Casimir bounds for a Heisenberg magnet on a graph of six sites and seven bonds

Site i has spin sᵢ and spin vector Sᵢ (ħ = 1). Enclose the lowest eigenvalue E₀ of
  (a) H = 2S₁·S₂ + S₂·S₃ + 3S₂·S₄ + 3S₃·S₄ + S₃·S₅ + 3S₄·S₅ + 2S₅·S₆, with all spins 3/2
  (b) H = S₁·S₂ + 2S₂·S₃ + 2S₂·S₄ + S₃·S₄ + 2S₃·S₅ + 2S₄·S₅ + S₅·S₆, with all spins 1/2

(a) Giving each term its own lowest eigenvalue, E₀ ≥ −225/4. Larger blocks can do better, and the addition of angular momenta solves some of them.

If the spins of two groups of sites add up to p ≥ q, the scalar product of their spin vectors is at least −q(p + 1). Allowing stars (a site with some of its neighbours), write H as the sum of the left sides in
  S₁·S₂ ≥ −(3/2)·(5/2) = −15/4
  S₃·S₄ ≥ −15/4
  S₅·S₆ ≥ −15/4
  S₂·(S₁ + S₃ + S₄) ≥ −(3/2)·(11/2) = −33/4
  2S₄·(S₂ + S₃ + S₅) ≥ −2·(3/2)·(11/2) = −33/2
  S₅·(S₃ + S₄ + S₆) ≥ −33/4
The shared terms add up: 1 + 1 = 2 for S₁·S₂, S₅·S₆; 1 + 2 = 3 for S₃·S₄, S₂·S₄; 2 + 1 = 3 for S₄·S₅. So E₀ ≥ −177/4 = −44.25.

Over all pairs of a group with total spin S, Σ Sᵢ·Sⱼ = [S(S+1) − Σ sᵢ(sᵢ+1)]/2. Allowing fully connected groups, write H as the sum of the left sides in
  S₁·S₂ ≥ −15/4
  S₅·S₆ ≥ −15/4
  S₂·(S₁ + S₄) ≥ −(3/2)·4 = −6
  S₄·(S₂ + S₃ + S₅) ≥ −33/4
  S₅·(S₄ + S₆) ≥ −6
  S₂·S₃ + S₂·S₄ + S₃·S₄ ≥ (3/4 − 3·(15/4))/2 = −21/4
  S₃·S₄ + S₃·S₅ + S₄·S₅ ≥ −21/4
Here 1 + 1 = 2 for S₁·S₂, S₅·S₆; 1 + 1 + 1 = 3 for S₂·S₄, S₃·S₄, S₄·S₅. So E₀ ≥ −153/4 = −38.25. Allowing bipartite blocks (two groups with every bond between them) gains nothing.

For an upper bound, take the state with
  S₁ + S₄ + S₆ (spin 9/2) and S₂ + S₃ + S₅ (spin 9/2) coupled to spin 0, with scalar product −99/4
In a group of sites at its largest spin p, Sᵢ acts as sᵢ/p times the group's spin, and an inner bond gives sᵢsⱼ. This gives ⟨H⟩ = 2·(−11/4) + 9/4 + 3·(−11/4) + 3·(−11/4) + 9/4 + 3·(−11/4) + 2·(−11/4) = −125/4 = −31.25.

Hence −38.25 ≤ E₀ ≤ −31.25, a gap of 22% of the trial energy's depth below the spectrum's mean (at 0). Numerically (uncertified) E₀ ≈ −32.7957, so the lower bound has 78% of the slack.

(b) Term by term, E₀ ≥ −33/4.

Allowing stars, write H as the sum of the left sides in
  (1/2)S₂·(S₃ + S₄) ≥ −(1/2)·(1/2)·2 = −1/2
  S₂·(S₁ + S₃ + S₄) ≥ −(1/2)·(5/2) = −5/4
  (1/2)S₃·(S₂ + S₄ + S₅) ≥ −(1/2)·(1/2)·(5/2) = −5/8
  (1/2)S₄·(S₂ + S₃ + S₅) ≥ −5/8
  (1/2)S₅·(S₃ + S₄) ≥ −1/2
  S₅·(S₃ + S₄ + S₆) ≥ −5/4
Here 1/2 + 1 + 1/2 = 2 for S₂·S₃, S₂·S₄; 1/2 + 1/2 = 1 for S₃·S₄; 1/2 + 1/2 + 1 = 2 for S₃·S₅, S₄·S₅. So E₀ ≥ −19/4 = −4.75.

Allowing fully connected groups, write H as the sum of the left sides in
  S₂·(S₁ + S₃ + S₄) ≥ −5/4
  (1/2)S₃·(S₂ + S₅) ≥ −1/2
  (1/2)S₄·(S₂ + S₅) ≥ −1/2
  S₅·(S₃ + S₄ + S₆) ≥ −5/4
  (1/2)[S₂·S₃ + S₂·S₄ + S₃·S₄] ≥ (1/2)(3/4 − 3·(3/4))/2 = −3/8
  (1/2)[S₃·S₄ + S₃·S₅ + S₄·S₅] ≥ −3/8
Here 1 + 1/2 + 1/2 = 2 for S₂·S₃, S₂·S₄; 1/2 + 1 + 1/2 = 2 for S₃·S₅, S₄·S₅; 1/2 + 1/2 = 1 for S₃·S₄. So E₀ ≥ −17/4 = −4.25. Allowing bipartite blocks gains nothing.

For an upper bound, take 4a + 3b − c, where a = (1,6)(2,3)(4,5), b = (1,6)(2,4)(3,5), c = (1,3)(2,5)(4,6) are products of singlets (↑↓ − ↓↑)/√2. Between two of them, Sᵢ·Sⱼ is −3/4 or 3/4 times the overlap if their bonds link i to j in an odd or even number of steps, and otherwise 0. So
  ⟨a|H|a⟩ = (3/4)(−2 − 2) = −3
  ⟨a|b⟩ = 1/2, ⟨a|H|b⟩ = (3/8)(−2 − 2 + 1 − 2 − 2) = −21/8
  ⟨a|c⟩ = 1/4, ⟨a|H|c⟩ = (3/16)(1 − 2 + 2 − 1 + 2 − 2 + 1) = 3/16
  ⟨b|H|b⟩ = (3/4)(−2 − 2) = −3
  ⟨b|c⟩ = −1/4, ⟨b|H|c⟩ = (−3/16)(−1 + 2 − 2 − 1 − 2 + 2 − 1) = 9/16
  ⟨c|H|c⟩ = (3/4)(0) = 0
and ⟨H⟩ = [16·(−3) + 24·(−21/8) − 8·(3/16) + 9·(−3) − 6·(9/16)]/[16 + 24·(1/2) − 8·(1/4) + 9 − 6·(−1/4) + 1] = −3.81.

Hence −4.25 ≤ E₀ ≤ −3.81, a gap of 12% of the trial energy's depth below the spectrum's mean (at 0). Numerically E₀ ≈ −3.9710, so the lower bound has 63% of the slack.